A sum of squares for a Heisenberg magnet on two tetrahedra that share an edge

Site i has spin sᵢ and spin vector Sᵢ (ħ = 1). Enclose the lowest eigenvalue E₀ of
  (a) H = 2S₁·S₂ + 2S₁·S₃ + 2S₁·S₄ + 2S₂·S₃ + 2S₂·S₄ + 3S₃·S₄ + 2S₃·S₅ + 2S₃·S₆ + 2S₄·S₅ + 2S₄·S₆ + 2S₅·S₆, with all spins 1/2
  (b) H = S₁·S₂ + 2S₁·S₃ + 2S₁·S₄ + 2S₂·S₃ + 2S₂·S₄ + 2S₃·S₄ + 2S₃·S₅ + 2S₃·S₆ + 2S₄·S₅ + 2S₄·S₆ + S₅·S₆, with all spins 1/2

(a) The aim is to write the energy as a constant plus squares A†A, whose means cannot be negative. Write [i j] for 4Sᵢ·Sⱼ. For spins ½, [i j]² = 3 − 2[i j] and [i j][j k] + [j k][i j] = 2[i k]. H is unchanged by the site permutations (1 5 2 6), (1 2) and (3 4). Average the ground state over the group that these generate, and write ≃ between operators that then have equal means. Let K = 4H ≃ 4[1 2] + 16[1 3] + 3[3 4], and take
  A₁ = 3 + [1 4] + [2 4] + [3 4] + [4 5] + [4 6]
    A₁² = 24 + 4[1 4] + 4[2 4] + 4[3 4] + 4[4 5] + 4[4 6] + 2[1 2] + 2[1 3] + 2[1 5] + 2[1 6] + 2[2 3] + 2[2 5] + 2[2 6] + 2[3 5] + 2[3 6] + 2[5 6] ≃ 24 + 24[1 3] + 4[3 4] + 4[1 2] + 8[1 5]
  A₂ = 3 − 2[2 5] − 2[2 6] + [5 6]
    A₂² = 36 − 24[2 5] − 24[2 6] + 12[5 6] ≃ 36 − 48[1 5] + 12[1 2]
Let W = 6A₁² + A₂², and compare it with the energy term by term:
operator | coefficient in W | in 9K
[1 2] | 6·4 + 12 = 36 | 36
[1 3] | 6·24 = 144 | 144
[3 4] | 6·4 = 24 | 27
[1 5] | 6·8 − 48 = 0 | 0
1 | 6·24 + 36 = 180 | 0
So 9K ≃ W − 180 + 3[3 4]. As ⟨W⟩ ≥ 0 and each bracket is −3 or 1, 4E₀ ≥ (−180 − 9)/9 = −21.

For an upper bound, take the state with
  the singlets S₁·S₂ = S₃·S₄ = S₅·S₆ = −3/4
A bond between separate factors of the state gives ⟨Sᵢᶻ⟩⟨Sⱼᶻ⟩. This gives ⟨H⟩ = 2·(−3/4) + 3·(−3/4) + 2·(−3/4) = −21/4 = −5.25. The bounds meet, so E₀ = −21/4 = −5.25.

(b) Average as before. Let K = 4H ≃ 2[1 2] + 16[1 3] + 2[3 4], and take
  A₁ = 11 + 2[1 4] + 2[2 4] + [3 4] + 2[4 5] + 2[4 6]
    A₁² = 172 + 36[1 4] + 36[2 4] + 20[3 4] + 36[4 5] + 36[4 6] + 8[1 2] + 4[1 3] + 8[1 5] + 8[1 6] + 4[2 3] + 8[2 5] + 8[2 6] + 4[3 5] + 4[3 6] + 8[5 6] ≃ 172 + 160[1 3] + 20[3 4] + 16[1 2] + 32[1 5]
  A₂ = 2 − [2 5] − [2 6]
    A₂² = 10 − 6[2 5] − 6[2 6] + 2[5 6] ≃ 10 − 12[1 5] + 2[1 2]
Let W = A₁² + 2A₂²:
operator | in W | in 10K
[1 2] | 16 + 2·2 = 20 | 20
[1 3] | 160 | 160
[3 4] | 20 | 20
[1 5] | 32 + 2·(−12) = 8 | 0
1 | 172 + 2·10 = 192 | 0
So 10K ≃ W − 192 − 8[1 5]. Thus 4E₀ ≥ (−192 − 8)/10 = −20.

For an upper bound, take the state with
  S₁ + S₂ + S₅ + S₆ (spin 2) and S₃ + S₄ (spin 1) coupled to spin 1 up, with scalar product −3 and ⟨S₁ᶻ⟩ = ⟨S₂ᶻ⟩ = ⟨S₅ᶻ⟩ = ⟨S₆ᶻ⟩ = 3/8, ⟨S₃ᶻ⟩ = ⟨S₄ᶻ⟩ = −1/4
In a group of sites at its largest spin p, Sᵢ acts as sᵢ/p times the group's spin, and an inner bond gives sᵢsⱼ. The moments follow from a rule: if spins p and q are coupled to total spin S with Sᶻ = S, the first has the mean z component [S(S+1) + p(p+1) − q(q+1)]/(2S + 2). This gives ⟨H⟩ = 1/4 + 2·(−3/8) + 2·(−3/8) + 2·(−3/8) + 2·(−3/8) + 2·(1/4) + 2·(−3/8) + 2·(−3/8) + 2·(−3/8) + 2·(−3/8) + 1/4 = −5. The bounds meet, so E₀ = −5.